A donor in a flat parabolic wire and a perpendicular magnetic field

The confinement has ω_x = 2, and B = 4 lies along z. In effective atomic units and without spin, H = ½(p + A)² + 2x² − 1/r, with A = (0, 4x). Enclose E, the second level with odd parity under (x, y) → (−x, −y), in the 2D continuum.

Bounds, including intermediate ones, are rounded outwards (lower ones down, upper ones up). Gaps and percentages come from the printed numbers.

Expanded, H = H₀ − 1/r with H₀ = ½p² + 10x² + 4x p_y. Its normal modes have Ω⁴ − 20Ω² = 0, or Ω = 0 and 4.472. So its spectrum in the sector starts at E₀ ≈ 2.236.

Giving 0.095p² to the attraction puts its level n = 3/2 at −(2/9)/0.19. Then H₀ − 0.095p² has Ω⁴ − 16.2Ω² = 0, or Ω = 0 and 4.0249, so it's at least 2.0124. Together, E ≥ 0.8428.

To prove E ≥ ε, show that H − ε has at most one negative eigenvalue. For a share t of the kinetic energy, write H − ε = [t(p² + λ²)/2 − 1/r] + W. The bracket is diagonal in the Sturmians, which are Coulomb functions with the common exponent λ and ⟨1/r⟩ = 1. Its entries are tλn − 1, with n = radial nodes + |m| + ½, so only the first few are negative. If W ≥ 0, then W ≥ WP(PWP)⁻¹PW for any projector P (Aronszajn), and with P on a few Sturmians that leaves a finite matrix. For one function φ, with w = ⟨s, Wφ⟩ on each Sturmian s, the determinant changes sign, so that one negative eigenvalue is lifted, if ⟨φ, Wφ⟩ + Σw²/(tλn − 1) < 0. Sturmians left out of a table have w = 0.

Take t = 0.12, λ = 3.5 and ε = 1.36. Then H₀ − 0.06p² has Ω⁴ − 17.6Ω² = 0, or Ω = 0 and 4.1952, so it's at least 2.0976. That is at least ε + tλ²/2 = 2.095, so W ≥ 0. For the single Sturmian φ with n, m = 3/2, 1,
  Wφ = [4.62/r − 7.485 + 10x² + 4x p_y]φ.
The table has each operator's element between s and φ at λ = 1. By scaling, w is their sum with the weights −7.485/3.5 ≈ −2.1386, 10/3.5³ ≈ 0.23324 and 4/3.5 ≈ 1.1429, plus 4.62 for s = φ.
s (n, m) | overlap | x² | x p_y | w | tλn − 1 | w²/(tλn − 1)
3/2, 1 | 3/2 | 15/4 | 3/4 | 3.144 | −0.37 | −26.72
3/2, −1 | 0 | 15/8 | 0 | 0.4373 | −0.37 | −0.5168
5/2, 1 | −√3/2 | −15√3/4 | −√3/4 | −0.1577 | 0.05 | 0.4974
5/2, −1 | 0 | −15√3/8 | √3/4 | −0.2626 | 0.05 | 1.379
7/2, 1 | 0 | 15√6/8 | 0 | 1.071 | 0.47 | 2.441
7/2, −1 | 0 | 15√6/16 | −√6/8 | 0.1857 | 0.47 | 0.07337
7/2, 3 | 0 | 21√10/16 | 3√10/8 | 2.323 | 0.47 | 11.48
9/2, 1 | 0 | −3√10/8 | 0 | −0.2766 | 0.89 | 0.08596
9/2, −1 | 0 | −3√10/16 | 0 | −0.1383 | 0.89 | 0.021
9/2, 3 | 0 | −3√70/16 | 0 | −0.3659 | 0.89 | 0.1504
The last column and ⟨φ, Wφ⟩ = 3.144 add up to −8.0 < 0. That lifts one of the two negative eigenvalues, so E ≥ 1.36.

Now P takes all Sturmians with n ≤ N. The upper bound is Rayleigh–Ritz's in the same shells, with its own λ, and both are checked in interval arithmetic.
N | functions | λ | t | lower | upper | gap/binding | seconds, given λ
3/2 | 2 | 3.5 | 0.12 | 1.36 | 7.8 | 18 | 0.03
5/2 | 4 | 2.6 | 0.14 | 1.60 | 7.2 | 16 | 0.03
7/2 | 8 | 2 | 0.172 | 1.69 | 3.6 | 5.3 | 0.04
11/2 | 18 | 2 | 0.145 | 1.77 | 2.55 | 2.2 | 0.04
15/2 | 32 | 1.5 | 0.186 | 1.808 | 2.18 | 1.0 | 0.05
21/2 | 60 | 1.5 | 0.177 | 1.829 | 2.01 | 0.51 | 0.06
29/2 | 112 | 1.5 | 0.171 | 1.841 | 1.911 | 0.20 | 0.1
41/2 | 220 | 1.2 | 0.197 | 1.861 | 1.8821 | 0.059 | 0.3
57/2 | 420 | 1.2 | 0.193 | 1.8697 | 1.8779 | 0.023 | 1
73/2 | 684 | 1.2 | 0.1913 | 1.8726 | 1.8777 | 0.014 | 4
With E₀ ≈ 2.23607, the binding energy obeys 0.3583 ≤ E₀ − E ≤ 0.3635, and relative gaps use its lower end. The earlier lower bounds fall short of the best upper one by 289% (shared kinetic energy) and 144% (one-function projection).

Keeping only the lowest angular momenta, at N = 41/2 and the same λ, with t searched afresh:
max abs(m) | its weight in ψ at N = 73/2 (uncertified) | lower | upper
1 | 0.4652 | none found | 6.205
3 | 0.3594 | 0.6 | 2.52
5 | 0.1047 | 1.57 | 2.24
7 | 0.0414 | 1.821 | 2.08
9 | 0.0169 | 1.859 | 1.99

The best Ritz function's moments (uncertified) are ⟨1/r⟩ ≈ 0.560, ⟨x²⟩ ≈ 0.182, ⟨y²⟩ ≈ 5.16 and ⟨L_z⟩ ≈ −0.0118.

Other levels, bounded the same way:
sector | level | lower | upper | level − E ≥ | ≤
even m | 1 | −1.26021 | −1.26018 | −3.13791 | −3.13278
odd m | 1 | 1.23685 | 1.23686 | −0.64085 | −0.63574

Varying B:
B | E₀ | binding at least | at most
2.8 | 1.720 | 0.253 | 0.264
4 | 2.236 | 0.3583 | 0.3635
5.6 | 2.973 | 0.5028 | 0.5060